Density-matrix bounds for fluoroethylene (H₂CCHF) as it twists about C1–C2, (6e, 6o)

The model geometry is planar Cs, with these bond lengths in Å: C1–C2 1.31; C2–F 1.34; C1–H1 1.08; C1–H2 1.07; C2–H3 1.08. Angles: F–C2–C1 122°, H1–C1–C2 121°, H2–C1–C2 121°, H3–C2–C1 126°. Dihedral: H1–C1–C2–F 0°. From there the two halves turn rigidly about C1–C2, until the dihedral H1–C1–C2–F is θ = 0°, 20°, 40°, 55°, 70°, 80° and 90°. At each point H is the Coulomb Hamiltonian of 6 electrons in the 6 natural orbitals of a singlet CASSCF/cc-pVDZ solution, with 9 inner orbitals kept full. This finite model is defined by its integrals in double precision, and its lower bounds say nothing about the continuum.

Orbitals at 0° (main atomic weights):
1: σ(C1–C2); C2 2p 27%, C1 2s 26%, C1 2p 23%
2: σ(C1–H1); C1 2p 51%, H1 1s 34%
3: π(C1–C2); C1 2p 53%, C2 2p 46%
4: π*(C1–C2); C2 2p 49%, C1 2p 47%
5: σ*(C1–H1); H1 1s 40%, C1 2s 32%
6: σ*(C1–C2); C1 2p 39%, C2 2s 23%, C2 2p 14%

E(θ) is H's lowest singlet eigenvalue, in millihartree (mEh) from −176.894 hartree. The correlation energy will mean its depth below the restricted Hartree–Fock solution of H that is reached from Φ, the closed-shell determinant of these orbitals with most weight in that state. How do the lower bounds hold up along this path, and do MP2 or coupled cluster fall below them?

Energy bounds are rounded outwards (lower ones down, upper ones up), and MP2, CCSD and CCSD(T) energies towards E. The bounds' gaps, and the percentages that follow, come from the printed numbers.

⟨H⟩ is linear in the one- and two-electron density matrices (the moments), so its minimum under conditions that every state obeys is a lower bound, here certified in interval arithmetic. The minimizing moments are called the optimum. With annihilators a, occupations n = a†a and their total N, ⟨B†B⟩ ≥ 0 for any linear combination B of monomials aa (D), a†a† (Q) or a†a (G). For aaa (T1) or a†aa (T2), the three-electron terms cancel in ⟨B†B + BB†⟩ ≥ 0. The moments are spin-invariant, and obey the sum rules ⟨X(N − 6)⟩ = ⟨XS_z⟩ = 0 for X = 1 or a†a.

Full CI gives the trial state Ψ, which is numerically exact, so the gaps below are the lower bounds' own slack.
θ | natural occupations | weight of Φ | correlation energy | E ≤
0° | 1.98 1.98 1.93 0.07 0.02 0.02 | 0.95 | 74.0 | −73.995
20° | 1.98 1.98 1.93 0.07 0.02 0.02 | 0.95 | 74.5 | −65.435
40° | 1.98 1.98 1.92 0.08 0.02 0.02 | 0.94 | 76.3 | −40.212
55° | 1.98 1.98 1.90 0.10 0.02 0.02 | 0.93 | 78.7 | −11.263
70° | 1.98 1.98 1.85 0.16 0.02 0.02 | 0.91 | 83.1 | 24.652
80° | 1.98 1.98 1.71 0.30 0.02 0.01 | 0.84 | 90.5 | 50.147
90° | 1.99 1.98 1.00 1.00 0.02 0.01 | 0.49 | 127 | 65.288

Lower bounds, with each gap as a share of the correlation energy:
θ | DQ | DQG | DQG+T1 | DQG+T1+T2
0° | −265.4 (259%) | −78.65 (6.3%) | −74.921 (1.3%) | −74.120 (0.17%)
20° | −255.8 (256%) | −70.15 (6.3%) | −66.367 (1.3%) | −65.559 (0.17%)
40° | −226.6 (244%) | −45.16 (6.5%) | −41.160 (1.2%) | −40.334 (0.16%)
55° | −191.2 (229%) | −16.53 (6.7%) | −12.228 (1.2%) | −11.380 (0.15%)
70° | −143.6 (202%) | 18.77 (7.1%) | 23.647 (1.2%) | 24.547 (0.13%)
80° | −103.3 (170%) | 43.44 (7.4%) | 49.064 (1.2%) | 50.055 (0.10%)
90° | −69.1 (106%) | 58.00 (5.7%) | 64.273 (0.80%) | 65.244 (0.035%)
mean seconds | 0.08 | 0.2 | 0.3 | 1.7

Next is the DQG optimum, uncertified. An eigenvalue is the least value of a condition's mean square over B with coefficients of norm 1 (– if above −10⁻⁵).
θ | DQG gap | largest difference from Ψ's occupations | T1 eigenvalue | T2 eigenvalue | gap closed by T1
0° | 4.655 | 0.0063 | −0.0031 | −0.0049 | 80%
20° | 4.715 | 0.0066 | −0.0032 | −0.0050 | 80%
40° | 4.948 | 0.0077 | −0.0033 | −0.0052 | 81%
55° | 5.267 | 0.0094 | −0.0035 | −0.0056 | 82%
70° | 5.882 | 0.013 | −0.0038 | −0.0060 | 83%
80° | 6.707 | 0.015 | −0.0040 | −0.0061 | 84%
90° | 7.288 | 0.0030 | −0.0056 | −0.0090 | 86%

At 0°, Ψ has the leading weights |222000⟩ 0.950, |220200⟩ 0.027, |121110⟩ 0.0038 (digits are occupations of that point's natural orbitals, in order). The DQG optimum violates T2, for example on orbitals 1 [σ(C1–C2)], 2 [σ(C1–H1)], 4 [π*(C1–C2)], 5 [σ*(C1–H1)] and 6 [σ*(C1–C2)]. Take B₁ = a†₄↓a₆↑a₁↑ and B₂ = a†₄↓a₅↑a₂↑ (braces are anticommutators).
rounded mean of | Ψ | DQG
{B₁†, B₁} = n₁↑(1−n₄↓)n₆↑ + (1−n₁↑)n₄↓(1−n₆↑) = n₄↓ − n₁↑n₄↓ + n₁↑n₆↑ − n₄↓n₆↑ | 0.0049 | 0.0061
{B₂†, B₂} = n₂↑(1−n₄↓)n₅↑ + (1−n₂↑)n₄↓(1−n₅↑) | 0.0042 | 0.0015
{B₁†, B₂} = [(1−n₄↓) + n₄↓]a†₁↑a†₆↑a₅↑a₂↑ = a†₁↑a†₆↑a₅↑a₂↑ | 0.0041 | 0.0043
In the last column the cross term's size exceeds the Cauchy–Schwarz limit √(0.0061×0.0015) = 0.0030. For B = B₁ − 2B₂, ⟨B†B + BB†⟩ = 0.0061 + 4×0.0015 − 4×0.0043 = −0.0051, against 0.0053 in Ψ. Alone, this 2×2 block gives E ≥ −78.57, closing 1.7% of the gap.

That optimum also violates T1, for example on orbitals 2 [σ(C1–H1)], 5 [σ*(C1–H1)] and 6 [σ*(C1–C2)]. Take B₁ = a₆↓a₆↑a₂↑ and B₂ = a₆↑a₅↓a₂↑.
rounded mean of | Ψ | DQG
{B₁†, B₁} = n₂↑n₆↑n₆↓ + (1−n₂↑)(1−n₆↑)(1−n₆↓) = 1 − n₂↑ − n₆↑ − n₆↓ + n₂↑n₆↑ + n₂↑n₆↓ + n₆↑n₆↓ | 0.0047 | 0.0033
{B₂†, B₂} = n₂↑n₅↓n₆↑ + (1−n₂↑)(1−n₅↓)(1−n₆↑) | 0.0018 | 0.0009
{B₁†, B₂} = −[n₂↑n₆↑ − (1−n₂↑)(1−n₆↑)]a†₆↓a₅↓ = (1 − n₂↑ − n₆↑)a†₆↓a₅↓ | −0.0026 | −0.0027
In the last column the cross term's size exceeds the Cauchy–Schwarz limit √(0.0033×0.0009) = 0.0017. For B = B₁ + B₂, ⟨B†B + BB†⟩ = 0.0033 + 0.0009 − 2×0.0027 = −0.0012, against 0.0013 in Ψ. Alone, this 2×2 block gives E ≥ −78.59, closing 1.3% of the gap.

At 90°, where the DQG gap is largest in mEh, Ψ has the leading weights |222000⟩ 0.488, |220200⟩ 0.487, |121101⟩ 0.0050. The DQG optimum violates T1, for example on orbitals 2 [σ(C1–H1)], 3, 4 [nonbonding] and 5 [σ*(C1–H1)]. Take B₁ = a₄↑a₂↓a₂↑, B₂ = a₅↓a₅↑a₄↑ and B₃ = a₅↑a₃↓a₂↑.
rounded mean of | Ψ | DQG
{B₁†, B₁} = n₂↑n₂↓n₄↑ + (1−n₂↑)(1−n₂↓)(1−n₄↑) = 1 − n₂↑ − n₂↓ − n₄↑ + n₂↑n₂↓ + n₂↑n₄↑ + n₂↓n₄↑ | 0.4960 | 0.4983
{B₂†, B₂} = n₄↑n₅↑n₅↓ + (1−n₄↑)(1−n₅↑)(1−n₅↓) | 0.4964 | 0.4982
{B₃†, B₃} = n₂↑n₃↓n₅↑ + (1−n₂↑)(1−n₃↓)(1−n₅↑) | 0.0044 | 0.0025
{B₁†, B₂} = [n₄↑ + (1−n₄↑)]a†₂↑a†₂↓a₅↓a₅↑ = a†₂↑a†₂↓a₅↓a₅↑ | −0.0791 | −0.0870
{B₁†, B₃} = [n₂↑ + (1−n₂↑)]a†₂↓a†₄↑a₅↑a₃↓ = a†₂↓a†₄↑a₅↑a₃↓ | −0.0301 | −0.0365
{B₂†, B₃} = −[n₅↑ + (1−n₅↑)]a†₄↑a†₅↓a₃↓a₂↑ = −a†₄↑a†₅↓a₃↓a₂↑ | 0.0302 | 0.0366
For B = B₁ − B₂ + 12B₃, the last column gives ⟨B†B + BB†⟩ = 0.4983 + 0.4982 + 144×0.0025 + 2×0.0870 − 24×0.0365 − 24×0.0366 = −0.2239, against 0.3370 in Ψ. Alone, this 3×3 block gives E ≥ 58.16, closing 2.2% of the gap.

That optimum also violates T2, for example on orbitals 2 [σ(C1–H1)], 3, 4 [nonbonding] and 5 [σ*(C1–H1)]. Take B₁ = a†₄↓a₃↑a₂↑ and B₂ = a†₂↓a₅↑a₂↑.
rounded mean of | Ψ | DQG
{B₁†, B₁} = n₂↑n₃↑(1−n₄↓) + (1−n₂↑)(1−n₃↑)n₄↓ = n₄↓ + n₂↑n₃↑ − n₂↑n₄↓ − n₃↑n₄↓ | 0.4958 | 0.4980
{B₂†, B₂} = n₂↑(1−n₂↓)n₅↑ + (1−n₂↑)n₂↓(1−n₅↑) | 0.0037 | 0.0012
{B₁†, B₂} = −[n₂↑ + (1−n₂↑)]a†₂↓a†₃↑a₅↑a₄↓ = −a†₂↓a†₃↑a₅↑a₄↓ | 0.0302 | 0.0366
In the last column the cross term's size exceeds the Cauchy–Schwarz limit √(0.4980×0.0012) = 0.0244. For B = B₁ − 10B₂, ⟨B†B + BB†⟩ = 0.4980 + 100×0.0012 − 20×0.0366 = −0.1140, against 0.2618 in Ψ. Alone, this 2×2 block gives E ≥ 58.14, closing 1.9% of the gap.

MP2, CCSD (iterated from the CISD amplitudes) and CCSD(T) are floating-point values for the same H, on the restricted Hartree–Fock solution that Φ relaxes to. A value below a lower bound is marked with the first rung that shows it. A ? means that the printed bounds do not decide. Unmarked values lie above E.
θ | HOMO–LUMO gap (hartree) | MP2 | CCSD | CCSD(T)
0° | 0.69 | −56.3 | −73.74 | −73.805
20° | 0.68 | −47.3 | −65.17 | −65.241
40° | 0.63 | −20.5 | −39.93 | −40.01
55° | 0.58 | 10.8 | −10.95 | −11.05
70° | 0.50 | 52.2 | 25.05 | 24.87
80° | 0.42 | 88.1 | 50.77 | 50.203
90° | 0.32 | 146.2 | 65.253 ? | 49.8 < DQG
CCSD(T) is below this H's exact energy at 90°, by at least 65.244 − 49.8 = 15.444 mEh (12% of the correlation energy).

One point's lower bound and another's upper bound enclose E(90°) − E(0°), which the trial energies put at 139.283.
conditions | at least | at most | width over that
DQG | 58.00 − (−73.995) = 131.995 | 65.288 − (−78.65) = 143.938 | 8.6%
DQG+T1 | 64.273 − (−73.995) = 138.268 | 65.288 − (−74.921) = 140.209 | 1.4%
DQG+T1+T2 | 65.244 − (−73.995) = 139.239 | 65.288 − (−74.120) = 139.408 | 0.12%
DQG proves that 0° is the lowest of these points in this orbital space, whereas DQ cannot rule out 20°, 40°, 55°, 70° or 80°.